Closed-walk bounds for the Γ-matrix Kitaev model on a bond-depleted diamond lattice, K = (3, 1)

Spins 3/2, each with five anticommuting Hermitian matrices Γ that square to 1, sit on an infinite diamond lattice with 1/4 of its bonds removed. Its 3D cell has eight sites (A1 to A4, B1 to B4), and B2(0,0,−1) is B2 shifted by (0,0,−1) cells. Each cell's twelve bonds form two symmetry classes:
class 1, K₁ = 3: A1–B1, A1–B2, A2–B3, A2–B4, A3–B1, A3–B2(0,0,−1), A4–B3, A4–B4(0,0,−1) (making chains)
class 2, K₂ = 1: A1–A2, A1–A4(0,1,0), A2–A3(1,0,1), A3–A4(−1,1,0) (making chains)
A site uses a different Γ for each of its bonds in H = Σ K ΓᵢΓⱼ. Bound the ground-state energy per site, e, without assuming a flux sector.

Bounds are rounded outwards (lower ones down, upper ones up). Gaps come from the printed bounds.

Kitaev's mapping turns H into free Majorana fermions with conserved bond signs uᵢⱼ = −uⱼᵢ = ±1. For the best signs, e = −⟨|ε|⟩/2, averaged over the eigenvalues ε of Mᵢⱼ = iKuᵢⱼ. Row sums show |ε| ≤ 8. The moments μₙ = ⟨εⁿ⟩ count closed walks, and odd loops cancel against their reverses. Let w₁, w₂, w₃, w₄, w₅ be the mean product of iu around these loops, from −1 (π flux) to 1:
w₁: A1–A2–B3–A4–B4(0,0,−1)–A2(0,0,−1)–A3(1,0,0)–A4(0,1,0), four octagons a cell
w₂: A1–A2–B4–A4(0,0,1)–B3(0,0,1)–A2(0,0,1)–A1(0,0,1)–B1(0,0,1)–A3(0,0,1)–B2, four decagons a cell
w₃: A1–B1–A3–A4(−1,1,0)–B3(−1,1,0)–A2(−1,1,0)–A3(0,1,1)–B2(0,1,0)–A1(0,1,0)–A2(0,1,0)–B3(0,1,0)–A4(0,1,0), four dodecagons a cell
w₄: A1–A2–B4–A4(0,0,1)–B3(0,0,1)–A2(0,0,1)–A1(0,0,1)–A4(0,1,1)–B4(0,1,0)–A2(0,1,0)–B3(0,1,0)–A4(0,1,0), four dodecagons a cell
w₅: A1–A2–A3(1,0,1)–B2(1,0,0)–A1(1,0,0)–A4(1,1,0)–A3(2,0,0)–A2(1,0,−1)–A1(1,0,−1)–B2(1,0,−1)–A3(1,0,0)–A4(0,1,0), four dodecagons a cell
With ΣK² = 20 at A1 and 18 at B1,
  μ₂ = 19
  μ₄ = 561
  μ₆ = 18802
  μ₈ = 671993 + 648w₁
  μ₁₀ = 24998814 + 93960w₁ + 65610w₂
  μ₁₂ = 956165610 + 8565264w₁ + 9290376w₂ + 78732w₃ + 78732w₄ + 972w₅

Cauchy–Schwarz gives e ≥ −√μ₂/2 ≥ −2.1795. An even polynomial that touches t = |ε| from above at 3 and 6 uses more:
  32076 + 6075t² − 108t⁴ + t⁶ − 26244t = (t − 3)²(t − 6)²(99 + 18t + t²) ≥ 0.
Averaging gives 26244⟨|ε|⟩ ≤ 105715 for any flux. So e ≥ −105715/52488 > −2.0141.

For a trial sector, take u = 1 along each bond as listed, but −1 on A1–A2 and A1–A4(0,1,0), repeated in every cell. Then w₁ = −1, w₂ = 1, w₃ = −1, w₄ = 1 and w₅ = 1, and this sector has μ₄ = 561 and μ₆ = 18802. Hölder's inequality gives e ≤ −√(μ₂³/μ₄)/2 ≤ −1.7483, and polynomials under |ε| of degree 8, 12, 16, 20 and 32 give −1.8762, −1.9171, −1.9324, −1.9401 and −1.9489. An uncertified band sum is −1.9543.

Any even polynomial above |ε| on [0, 8] bounds e from below once every loop is given its worst flux. A linear program picks one of each degree, and Sturm's theorem checks it. The last two columns describe the uncertified optimum, and like the gap they use the loop relations.
degree | loop types | e ≥ | with loop relations | relative gap to −1.9489 | touches at t | w₁, w₂, w₃, w₄
2 | 0 | −2.1795 | −2.1795 | 12% | 4.4 | –
4 | 0 | −2.0957 | −2.0957 | 7.5% | 3.8, 8.0 | –
6 | 0 | −2.0086 | −2.0086 | 3.1% | 2.5, 5.9 | –
8 | 1 | −1.9973 | −1.9973 | 2.5% | 2.3, 5.7, 8.0 | −1
10 | 2 | −1.9803 | −1.9803 | 1.6% | 1.8, 4.8, 6.4 | 1, 1
12 | 5 | −1.9768 | −1.9766 | 1.4% | 1.7, 4.6, 6.2, 8.0 | 1, 1, −1, 1
14 | 12 | −1.9690 | −1.9688 | 1.0% | 1.4, 3.6, 5.5, 6.6 | −0.17, 1, −0.17, 1
16 | 34 | −1.9676 | −1.9673 | 0.94% | 1.3, 3.4, 5.4, 6.4, 8.0 | −1, 1, −1, 1
18 | 87 | −1.9649 | −1.9641 | 0.78% | 1.1, 3.0, 4.8, 5.9, 6.6 | −0.78, 1, −0.78, 1
20 | 287 | −1.9643 | −1.9633 | 0.74% | 1.1, 2.9, 4.6, 5.7, 6.5, 8.0 | −0.94, 1, −0.94, 1
Two loops of type 1 merge into one of type 4, whose sign is their product. That relation requires 2w₁ − w₄ ≤ 1. Without the relations, the optimum at degree 12 has w₁ = 1 and w₄ = −1, which makes the left side 3.

The best lower bound is the table's entry for degree 20 with loop relations, from a separate polynomial that isn't printed. So −1.9633 ≤ e ≤ −1.9489. The 0.0144 between the bounds is too wide for this energy argument to fix the sign of w₁, w₂ or w₃. Only w₁, w₂ and w₃ were tested in this way.